Enclosing the natural occupation numbers of guaiacol

Guaiacol, C₇H₈O₂, has the SMILES COc1ccccc1O, whose order numbers its heavy atoms. Its heavy atoms are held planar, with these (x, y, z) in Å and their images under x → −x: C1 (0, −0.32, −2.66), O2 (0, 0.65, −1.62), C3 (0, 0.21, −0.32), C4 (0, −1.12, 0.10), C5 (0, −1.42, 1.47), C6 (0, −0.39, 2.41), C7 (0, 0.95, 1.99), C8 (0, 1.25, 0.63), O9 (0, 2.55, 0.22), H on C1 (0, 0.24, −3.59), H on C1 (0.90, −0.95, −2.61), H on O9 (0, 2.53, −0.76). The other hydrogens lie on the outer bisectors, with C–H = 1.09 Å. π means odd in x. Ĥ is the Coulomb Hamiltonian of 8 of its 12 valence π electrons (58 electrons in all are frozen) in 8 orbitals: π₃² π₄² π₅² π₆² of Hartree–Fock (RHF) in 6-31G, and the 4 virtual π combinations closest to the STO-3G space. Its rounded integrals define a finite-basis problem, not the continuum one. Energies are in mEh, with totals counted from E(RHF) = −419.271 Eh. The Fock levels are π₃ −512, π₄ −466 (22% on C5), π₅ −334 (32% each on C4 and C7), π₆ −303 (24% on C5), π₇ 226, π₈ 233, π₉ 452 and π₁₀ 635 (51% on H). Percentages are uncertified weights of orbitals on atoms (all H together) and, below, of vectors in excitations i → a of the RHF determinant (only the largest are listed).

ψ is the lowest of 1764 ¹A′ states (in Cs), and n₁ ≥ … ≥ n₈ are the eigenvalues of its spin-summed one-electron density matrix. Given sharp floors L under its energy and β under the next level, bound them from the energies E and occupations of trial states φ: configuration interaction truncated by excitation rank. Bounds are rounded outwards. Widths are taken from the printed bounds; other table entries, intermediate steps and diagnostics use unrounded values.

As an exception, sums of occupations come from their rounded bounds. The margin (±) from Weyl's inequality is rounded up.

The second ¹A′ level (45% π₆ → π₇), rounded down, is β = 177. A verified Cholesky factorization of Ĥ − β plus a rank-one term proves that only ψ lies below it (this step needs the whole matrix, and is not timed below). A converged Temple bound gives L ≈ −61.75843. By Eckart, the angle between φ and ψ has sin²θ ≤ (E − L)/(β − L). Half of any orbital's occupation is a probability, sin²α, and no measurement separates two states by more than their angle, so α moves by at most θ. By min–max this holds for each n_k.

CISD lies 3.4161 above L, so θ ≤ arcsin √(3.4161/238.758) ≈ 0.1200. Its n₅ = 0.0632 has α = 0.1787, so ψ's lies between 2 sin²(0.1787 − θ) and 2 sin²(0.1787 + θ), in [0.006, 0.174]. Its n₄ = 1.9365 has α = 1.3917, so ψ's lies between 2 sin²(1.3917 − θ) and 2 sin²(1.3917 + θ), in [1.826, 1.994]. Weyl's inequality with the trace distance gives only n₅ = 0.0632 ± 0.240, which does not even prove it positive. The last column divides by the uncertified true n₅ = 0.0742.
φ | dimension | ms to find φ | E − L | θ ≤ | true θ (uncertified) | n₄ of φ | of ψ | n₅ of φ | of ψ | width/n₅
RHF | 1 | <0.1 | 61.8 | 0.534 | 0.30 | 2 | [1.482, 2] | 0 | [0, 0.518] | 7.0
CISD | 153 | 1 | 3.42 | 0.120 | 0.053 | 1.9365 | [1.826, 1.994] | 0.0632 | [0.006, 0.174] | 2.3
CISDT | 569 | 19 | 2.59 | 0.105 | 0.045 | 1.9339 | [1.839, 1.988] | 0.0658 | [0.012, 0.161] | 2.0
CISDTQ | 1195 | 160 | 0.0257 | 0.0104 | 0.0031 | 1.9254 | [1.917, 1.934] | 0.0741 | [0.066, 0.083] | 0.23
CISDTQ5 | 1611 | 380 | 0.0216 | 0.00951 | 0.0029 | 1.9254 | [1.917, 1.933] | 0.0741 | [0.067, 0.082] | 0.20

With CISDTQ5's θ ≤ 0.00951:
occupation | φ's natural orbital | in φ | α | in ψ
n₁ | 88% π₃ | 1.9978 | 1.5374 | [1.9963, 1.9989]
n₂ | 80% π₄ | 1.9758 | 1.4607 | [1.9715, 1.9799]
n₃ | 98% π₅ | 1.9269 | 1.3784 | [1.919, 1.934]
n₄ | 89% π₆ | 1.9254 | 1.3764 | [1.917, 1.933]
n₅ | 76% π₇ | 0.0741 | 0.1937 | [0.067, 0.082]
n₆ | 74% π₈ | 0.0736 | 0.1931 | [0.066, 0.081]
n₇ | 98% π₉ | 0.0245 | 0.1109 | [0.0204, 0.0289]
n₈ | 100% π₁₀ | 0.0019 | 0.0308 | [0.0009, 0.0033]

The weak occupations, from n₅ on, add up to [0.154, 0.196], while 8 less the others gives [0.154, 0.197]. Between 0.02 and 1.98, a common rule for choosing active orbitals, lie n₂ to n₇, and provably no others. Lowering L by 0.1 would widen n₅ to [0.058, 0.093], by 1 to [0.032, 0.132] and by 10 to [0, 0.298].